Casimir inequalities for the spin-(5/2, 3/2, 3/2) Heisenberg diamond chain

Each cell n ∈ ℤ has spins aₙ, bₙ and cₙ of lengths 5/2, 3/2 and 3/2 (ħ = 1), and

H = Σₙ [2 (aₙ·bₙ + aₙ·cₙ + bₙ·aₙ₊₁ + cₙ·aₙ₊₁) + bₙ·cₙ].

Bound the ground-state energy per cell, e, in exact rationals by adding angular momenta.

Bounds are rounded outwards (lower ones down, upper ones up), but a fraction's decimal after ≈ is rounded to the nearest. The gap and percentages come from the printed bounds, and the one after “at most” is rounded up.

Averaged over n, let x = ⟨aₙ·bₙ + aₙ·cₙ + bₙ·aₙ₊₁ + cₙ·aₙ₊₁⟩/4 and y = ⟨bₙ·cₙ⟩, so that e = 8x + y. A block here is two groups of spins, with one coupling inside each and one between them. The pairs in a group of total length A add up to [A(A + 1) − Σs(s + 1)]/2, and groups of lengths A ≥ B have a scalar product in [−B(A + 1), AB]. A block's lowest level, averaged over its images under the lattice's symmetries, is a linear inequality on the means, and a linear program combines these.

Single bonds give x ≥ −21/4 and y ≥ −15/4, so e ≥ −42 − 15/4 = −183/4 = −45.75.

Blocks of three spins:
- b₁·(a₁ + a₂) ≥ −3/2×(5 + 1), so x ≥ −9/2 (the last optimum had −21/4).
- (a₁ + b₁ + c₁)² ≥ 3/4 (spin ½ or more) puts its three pairs' sum at or above (3/4 − 35/4 − 2×15/4)/2, so 2x + y ≥ −31/4 (was −57/4).
Then e = 6x + (2x + y) ≥ −27 − 31/4 = −139/4 = −34.75. An optimal point is x = −9/2, y = 5/4.

Blocks of four spins:
- With b₁ + c₁ of length 0, 1, 2 or 3, (a₁ + a₂)·(b₁ + c₁) + 2 b₁·c₁ is at least 0 − 15/2 = −15/2, −6 − 11/2 = −23/2, −12 − 3/2 = −27/2 or −18 + 9/2 = −27/2, so 2x + y ≥ −27/4 (was −31/4).
Then e = 6x + (2x + y) ≥ −27 − 27/4 = −135/4 = −33.75. An optimal point is x = −9/2, y = 9/4.

Blocks of five spins:
- a₂·(b₁ + c₁ + b₂ + c₂) ≥ −5/2×(6 + 1), so x ≥ −35/8 (was −9/2).
Then e = 6x + (2x + y) ≥ −105/4 − 27/4 = −33. An optimal point is x = −35/8, y = 2. Such blocks of six gain nothing in x and y alone.

Bring in the uncoupled p = ⟨bₙ·cₙ₊₁ + cₙ·bₙ₊₁⟩/2 and q = ⟨bₙ·bₙ₊₁ + cₙ·cₙ₊₁⟩/2, which must cancel in the end:
- With b₁ + c₁ + b₂ + c₂ of length 0, 1, 2, 3, 4, 5 or 6, 12 a₂·(b₁ + c₁ + b₂ + c₂) + 5 (b₁·c₁ + b₁·b₂ + b₁·c₂ + c₁·b₂ + c₁·c₂ + b₂·c₂) is at least −75/2, −149/2, −213/2, −255/2, −275/2, −285/2 or −285/2, so 24x + 5y + 5p + 5q ≥ −285/4.
- Of the 16 choices of length for b₁ + c₁ and b₂ + c₂, −2 (b₁ + c₁)·(b₂ + c₂) + b₁·c₁ + 2 b₂·c₂ is least at (0, 0), (3, 2) and (3, 3), the first giving 0 − 15/4 − 15/2 = −45/4, so 3y − 4p − 4q ≥ −45/4.
Then e = (184/35)x + (4/35)(24x + 5y + 5p + 5q) + (1/7)(3y − 4p − 4q) ≥ −23 − 57/7 − 45/28 = −131/4 = −32.75. An optimal point is x = −35/8, y = 9/4, p = 9/4, q = 9/4.

All two-group blocks of up to six among seven consecutive spins (ordered a₁, b₁, c₁, a₂, …), with 9 unknowns, stay at −131/4. The uncoupled p and q were picked with hindsight, by trying subsets of the means in this program's certificate.

From above, take products of blocks in which two groups at full length are coupled to their least total spin. The projection theorem gives the moments, and a bond between blocks has their product. Periods of 1, 2 and 3 cells were searched.
- Single spins, repeated every cell: point a₁ up and b₁, c₁ down. Then x = −15/4 and y = 9/4, so e ≤ −111/4 = −27.75.
- Pairs: nothing lower was found.
- Up to five spins, repeated every two cells: couple b₁ + c₁ + b₂ + c₂ (spin 6) with a₂ to total spin 7/2, pointing down, so that, for example, ⟨b₁·a₂⟩ = −35/8, ⟨bᶻ₁⟩ = −49/36 and ⟨aᶻ₂⟩ = 35/18; point a₁ up. Then x = (−4×245/72 − 4×35/8)/8 = −35/9 and y = 9/4, so e ≤ −1039/36 ≈ −28.8611.

Numerically, weighted clusters of 6 spins certify e ≥ −32.75001 (0.1 s for the best cluster tried), and a matrix-product state of bond dimension 32 certifies e ≤ −31.758 (2 s). The gap between the rational bounds −131/4 and −1039/36 is 3.89, about 12% of |e| ≈ 31.758. By the numerical bounds, the rational lower bound's own error is at most 26% of that gap.

The matrix-product state has x = −4.251, y = 2.250, p = 2.064 and q = 2.064 (uncertified). Its excess over −131/4, which includes its own error, is the sum of each inequality's slack times its multiplier:

inequality | slack | multiplier | product
x ≥ −35/8 | 0.124 | 184/35 | 0.652
24x + 5y + 5p + 5q ≥ −285/4 | 1.116 | 4/35 | 0.128
3y − 4p − 4q ≥ −45/4 | 1.488 | 1/7 | 0.213

These products, from the rounded means, add up to 0.993.

With coupling J on the y bonds, e = 8x + Jy. Keep to coupled pairs. Other blocks then matter too:
- With b₁ + c₁ of length 0, 1, 2 or 3, (a₁ + a₂)·(b₁ + c₁) + 3 b₁·c₁ is at least 0 − 45/4 = −45/4, −6 − 33/4 = −57/4, −12 − 9/4 = −57/4 or −18 + 27/4 = −45/4, so 4x + 3y ≥ −57/4.
- With b₁ + c₁ of length 0, 1, 2 or 3, (a₁ + a₂)·(b₁ + c₁) + 6 b₁·c₁ is at least 0 − 45/2 = −45/2, −6 − 33/2 = −45/2, −12 − 9/2 = −33/2 or −18 + 27/2 = −9/2, so 2x + 3y ≥ −45/4.

J | optimal x, y | e ≥
0 to 4 | −35/8, 2 | −35 + 2J
4 to 6 | −3, −3/4 | −24 − (3/4)J
6 to 8 | −3/2, −11/4 | −12 − (11/4)J